Degenerate orbitals and ferromagnetism on a graph of eight sites and 17 bonds

N electrons have the one-particle Hamiltonian T for each spin, and a repulsion U > 0 on every site. Find the lowest eigenvalue E₀ and all ground states for
  (a) T = (c₁†c₂ − c₁†c₃ + c₁†c₄ − c₂†c₃ + c₂†c₅ + c₂†c₆ + c₂†c₇ − c₃†c₄ − c₃†c₅ − c₃†c₆ − c₃†c₇ + c₄†c₅ + c₅†c₆ + c₅†c₇ + c₆†c₇ − c₆†c₈ + c₇†c₈ + h.c.); N = 2
  (b) T = (c₁†c₂ + c₁†c₃ + c₁†c₄ + c₂†c₃ + c₂†c₅ + c₂†c₆ + c₂†c₇ + c₃†c₄ + c₃†c₅ + c₃†c₆ + c₃†c₇ + c₄†c₅ + c₅†c₆ + c₅†c₇ + c₆†c₇ + c₆†c₈ + c₇†c₈ + h.c.); N = 2
  (c) T = (c₁†c₂ + 2c₁†c₃ + 2c₁†c₄ + c₂†c₃ + c₂†c₅ + 2c₂†c₆ + 2c₂†c₇ + c₃†c₄ + c₃†c₅ + 2c₃†c₆ + 2c₃†c₇ + c₄†c₅ + 2c₅†c₆ + 2c₅†c₇ + 4c₆†c₇ + 2c₆†c₈ + c₇†c₈ + h.c.) − 3c₂†c₂ − 3c₃†c₃ − 3c₄†c₄ − 3c₅†c₅; N = 2
  (d) T = (−c₁†c₂ + c₁†c₃ − c₁†c₄ + c₂†c₃ − c₂†c₅ + c₂†c₆ + c₂†c₇ − c₃†c₄ − c₃†c₅ + c₃†c₆ + c₃†c₇ + c₄†c₅ − c₅†c₆ − c₅†c₇ + c₆†c₇ − c₆†c₈ + c₇†c₈ + h.c.); N = 2

(a) With b = c₁ + c₂, c₁ − c₃ + c₄, c₂ − c₃ + c₅ + c₆ + c₇, c₄ + c₅, c₆ − c₈, c₇ + c₈, Σ b†b has T's hoppings and the diagonal (2, 2, 2, 2, 2, 2, 2, 2). So T = Σ b†b − 2Σ c†c, and as the squares and the repulsion are nonnegative, E₀ ≥ −2N = −4. Equality requires that no site is doubly occupied, and that all electrons are in orbitals that every b annihilates. These are spanned by
  φ₁ = (1, −1, 0, −1, 1, 0, 0, 0)
  φ₂ = (0, 0, 0, 0, 0, 1, −1, 1)
Filling each with spin up reaches the bound. Sites 5 and 8 belong to one orbital each, so in a ground state each orbital has just one electron. Where two orbitals overlap, avoiding double occupancy then makes their spins symmetric (Mielke and Tasaki). No two orbitals overlap. That leaves free spins 1/2 and 1/2, or 4 ground states, at E₀ = −4.

(b) With b = c₁ + c₂, c₁ + c₃ + c₄, c₂ + c₃ + c₅ + c₆ + c₇, c₄ + c₅, c₆ + c₈, c₇ + c₈, Σ b†b has T's hoppings and the diagonal (2, 2, 2, 2, 2, 2, 2, 2). So T = Σ b†b − 2Σ c†c, and E₀ ≥ −2N = −4. The null orbitals are
  φ₁ = (1, −1, 0, −1, 1, 0, 0, 0)
  φ₂ = (−1, 1, 1, 0, 0, −1, −1, 1)
Sites 5 and 8 belong to one orbital each. Some of the overlaps link φ₁ and φ₂ at site 1, so the ground states are one multiplet of spin 1, at E₀ = −4.

(c) With b = c₁ + c₂, 2c₁ + c₃ + c₄, c₂ + c₃ + c₅ + 2c₆ + 2c₇, c₄ + c₅, c₆ + 2c₈, c₇ + c₈, Σ b†b has T's hoppings and the diagonal (5, 2, 2, 2, 2, 5, 5, 5). So T = Σ b†b − 5Σ c†c, and E₀ ≥ −5N = −10. The null orbitals are
  φ₁ = (2, −2, −1, −3, 3, 0, 0, 0)
  φ₂ = (−2, 2, 4, 0, 0, −2, −1, 1)
Sites 5 and 8 belong to one orbital each. Some of the overlaps link φ₁ and φ₂ at site 1, so the ground states are one multiplet of spin 1, at E₀ = −10.

(d) With b = c₁ − c₂, c₁ + c₃ − c₄, c₂ + c₃ − c₅ + c₆ + c₇, c₄ + c₅, c₆ − c₈, c₇ + c₈, Σ b†b has T's hoppings and the diagonal (2, 2, 2, 2, 2, 2, 2, 2). So T = Σ b†b − 2Σ c†c, and E₀ ≥ −2N = −4. The null orbitals are
  φ₁ = (−1, −1, 1, 0, 0, 0, 0, 0)
  φ₂ = (0, 0, 0, 0, 0, 1, −1, 1)
Sites 3 and 8 belong to one orbital each. No two orbitals overlap. That leaves free spins 1/2 and 1/2, or 4 ground states, at E₀ = −4.